Effective mass along ∇x from the ground state's density, in a simple cubic lattice with space group Pn3̄m

In the infinite continuum, H = −∇² + (∇²√ρ)/√ρ has ground state √ρ, where

ρ = 1 − 0.1 C₁ − 0.9 C₂ − 0.35 C₃
C₁ = cos(x + y) − cos(x − y) + cyclic
C₂ = cos x cos y cos z
C₃ = cos 2x sin y sin z + cyclic

For small k along ∇x the lowest band is φ|k|². Bound φ = m/m*, which is also a mean-field condensate's superfluid fraction at this density. “+ cyclic” adds the two images, under x → y → z → x, of all the terms before it in its sum.

Bounds are rounded outwards (lower ones down, upper ones up). Percentages come from the printed numbers.

For periodic u, the state √ρ exp(iκ(x + u)) has energy κ²J, where J = ⟨ρ|∇(x + u)|²⟩ is a mean over the cell. The best u is exact to order κ², so φ = min J. Subdividing the cell proves 0.09 ≤ ρ ≤ 2.66, so φ ≥ 0.09. By Cauchy–Schwarz, any conserved current also gives a lower bound. A uniform one gives φ ≥ 1/⟨1/ρ⟩ ≥ 0.79, and straight streamlines (Leggett) the mean of each line's harmonic mean, φ ≥ 0.82. At fixed x, ρ averages to 1, so no u(x) improves on φ ≤ 1.

Any u has a residual r = ∇·ρ∇(x + u), and correcting it would lower J by exactly ⟨r (−∇·ρ∇)⁻¹ r⟩. Replacing ρ there by its extremes puts the minimum between J − R/0.09 and J − R/2.66, where R = ⟨r (−∇²)⁻¹ r⟩. These 26 waves are needed, with −∇²f = tf:

wave | t | mean square
f₁ = cos x sin y + cos x sin z | 2 | 1/2
f₂ = sin x cos y cos z | 3 | 1/8
f₃ = sin 2x sin y sin z | 6 | 1/8
f₄ = cos x cos 2y sin z + cos x sin y cos 2z | 6 | 1/4
f₅ = sin 2x | 4 | 1/2
f₆ = sin 2y cos z + cos y sin 2z | 5 | 1/2
f₇ = sin 2x cos 2y + sin 2x cos 2z | 8 | 1/2
f₈ = cos 2x sin 2y cos z + cos 2x cos y sin 2z | 9 | 1/4
f₉ = sin x sin 2y sin 2z | 9 | 1/8
f₁₀ = cos 3x sin y + cos 3x sin z | 10 | 1/2
f₁₁ = cos x sin 3y + cos x sin 3z | 10 | 1/2
f₁₂ = sin 2x cos 2y cos 2z | 12 | 1/8
f₁₃ = cos 3y sin 2z + sin 2y cos 3z | 13 | 1/2
f₁₄ = cos 3x cos 2y sin z + cos 3x sin y cos 2z | 14 | 1/4
f₁₅ = sin 2x sin 3y sin z + sin 2x sin y sin 3z | 14 | 1/4
f₁₆ = cos x sin 3y cos 2z + cos x cos 2y sin 3z | 14 | 1/4
f₁₇ = sin 4x | 16 | 1/2
f₁₈ = sin 3x sin 2y sin 2z | 17 | 1/8
f₁₉ = cos 2x cos 3y sin 2z + cos 2x sin 2y cos 3z | 17 | 1/4
f₂₀ = cos 3x sin 3y + cos 3x sin 3z | 18 | 1/2
f₂₁ = sin 4x cos 2y + sin 4x cos 2z | 20 | 1/2
f₂₂ = sin 2x cos 4y + sin 2x cos 4z | 20 | 1/2
f₂₃ = cos 3x sin 3y cos 2z + cos 3x cos 2y sin 3z | 22 | 1/4
f₂₄ = sin 2x sin 3y sin 3z | 22 | 1/8
f₂₅ = sin 4x cos 2y cos 2z | 24 | 1/8
f₂₆ = sin 2x cos 4y cos 2z + sin 2x cos 2y cos 4z | 24 | 1/4

∇x·∇C₁ = −2 f₁, ∇x·∇C₂ = −f₂ and ∇x·∇C₃ = −2 f₃ + f₄. So u = 0 has r = 0.2 f₁ + 0.9 f₂ + 0.7 f₃ − 0.35 f₄ and R = 0.2²×(1/2)/2 + 0.9²×(1/8)/3 + 0.7²×(1/8)/6 + 0.35²×(1/4)/6 ≈ 0.05906, giving 0.343 ≤ φ ≤ 0.978, which gains nothing from below. Next vary u in f₁, f₂, f₃ and f₄.

−∇·(C₁∇f₁) = −f₁ − 6 f₃ + 3 f₄ − 2 f₅ + 2 f₇
−∇·(C₂∇f₁) = (1/2) f₆ + f₈
−∇·(C₃∇f₁) = −(1/4) f₁ − (1/2) f₃ − (1/4) f₄ + (1/2) f₇ + (3/4) f₁₀ − 2 f₁₂ − (5/4) f₁₄ + (5/4) f₁₅
−∇·(C₁∇f₂) = −(3/2) f₆ + (5/2) f₈ − (5/2) f₉
−∇·(C₂∇f₂) = (1/4) f₅ + (1/2) f₇ + (3/4) f₁₂
−∇·(C₃∇f₂) = (1/8) f₆ − (3/8) f₈ − (3/8) f₉ + (5/8) f₁₃ + (7/8) f₁₈ − (7/8) f₁₉
−∇·(C₁∇f₃) = −(3/2) f₁ + (5/2) f₄ − 2 f₅ + 3 f₇ + (7/2) f₁₀ − 4 f₁₂ − (9/2) f₁₄
−∇·(C₂∇f₃) = (3/4) f₉ + (5/4) f₁₈
−∇·(C₃∇f₃) = −(1/8) f₁ + (3/8) f₄ + (5/8) f₁₀ + (5/8) f₁₁ − (7/8) f₁₄ − (7/8) f₁₆ + f₁₇ − (9/8) f₂₀ − (5/4) f₂₁ + (11/8) f₂₃ + (3/2) f₂₅
−∇·(C₁∇f₄) = (3/2) f₁ + 5 f₃ − (5/2) f₄ − 3 f₇ − (7/2) f₁₁ + 8 f₁₂ − (9/2) f₁₅ + (9/2) f₁₆
−∇·(C₂∇f₄) = (1/2) f₆ + (3/4) f₈ + f₁₃ + (5/4) f₁₉
−∇·(C₃∇f₄) = −(1/8) f₁ + (3/4) f₃ + (3/8) f₄ + (1/2) f₅ − (1/2) f₇ − (5/8) f₁₀ + (5/8) f₁₁ + (7/8) f₁₄ − (7/4) f₁₅ − (7/8) f₁₆ + (9/8) f₂₀ + (5/4) f₂₂ − (11/8) f₂₃ + (11/4) f₂₄ − (3/2) f₂₆

With coefficients c₁, c₂, c₃ and c₄, J = 1 − 0.2 c₁ − 0.225 c₂ − 0.175 c₃ + 0.175 c₄ + 1.09375 c₁² + 0.19375 c₁c₃ − 0.10625 c₁c₄ + 0.375 c₂² + 0.75 c₃² − 0.190625 c₃c₄ + 1.5296875 c₄². Near its minimum, u = 0.08 f₁ + 0.3 f₂ + 0.1 f₃ − 0.05 f₄ has J ≈ 0.9453 and
r = 0.0003125 f₁ − 0.000125 f₃ + 0.0110625 f₄ + 0.02275 f₅ − 0.018375 f₆ + 0.21875 f₇ + 0.073875 f₈ − 0.046875 f₉ + 0.0888125 f₁₀ + 0.0284375 f₁₁ + 0.0665 f₁₂ + 0.020625 f₁₃ − 0.1259375 f₁₄ + 0.088125 f₁₅ − 0.0378125 f₁₆ + 0.035 f₁₇ + 0.204375 f₁₈ − 0.148125 f₁₉ − 0.0590625 f₂₀ − 0.04375 f₂₁ − 0.021875 f₂₂ + 0.0721875 f₂₃ − 0.048125 f₂₄ + 0.0525 f₂₅ + 0.02625 f₂₆.
Then R ≈ 0.00514 (its largest parts being 58% from f₇, 7.7% from f₁₀ and 6.3% from f₁₉), so 0.888 ≤ φ ≤ 0.944. The best u has the symmetry of ∇x·∇ρ, and all such waves up to a cutoff give:

symmetrized waves in u | J ≤ | φ ≥ | φ ≤ | width/(1 − φ) | time
6 with t ≤ 6 | 0.946 | 0.889 | 0.944 | 91% | 1 ms
14 with t ≤ 12 | 0.942 | 0.928 | 0.941 | 22% | 1 ms
32 with t ≤ 21 | 0.9400 | 0.9370 | 0.9400 | 5.0% | 5 ms
73 with t ≤ 38 | 0.93972 | 0.93935 | 0.93970 | 0.58% | 2 ms
161 with t ≤ 67 | 0.939669 | 0.939641 | 0.939668 | 0.045% | 7 ms
358 with t ≤ 116 | 0.9396640 | 0.9396628 | 0.9396639 | 0.0018% | 23 ms

So 1.0642102 ≤ m*/m ≤ 1.0642116. Second order in ρ − 1 gives 1 − 0.05906, which is provably too high, by about 2.1% of 1 − φ.

Changing the modulation gives:

ρ | second order | certified φ
1 − 0.05 C₁ − 0.45 C₂ − 0.175 C₃ | 0.9852 | [0.9854, 0.9855]
1 + 0.05 C₁ + 0.45 C₂ + 0.175 C₃ | 0.9852 | [0.9839, 0.9840]
1 − 0.9 C₂ − 0.35 C₃ | 0.9509 | [0.9466, 0.9467]
1 − 0.1 C₁ − 0.35 C₃ | 0.9747 | [0.9773, 0.9774]
1 − 0.1 C₁ − 0.9 C₂ | 0.9563 | [0.9527, 0.9528]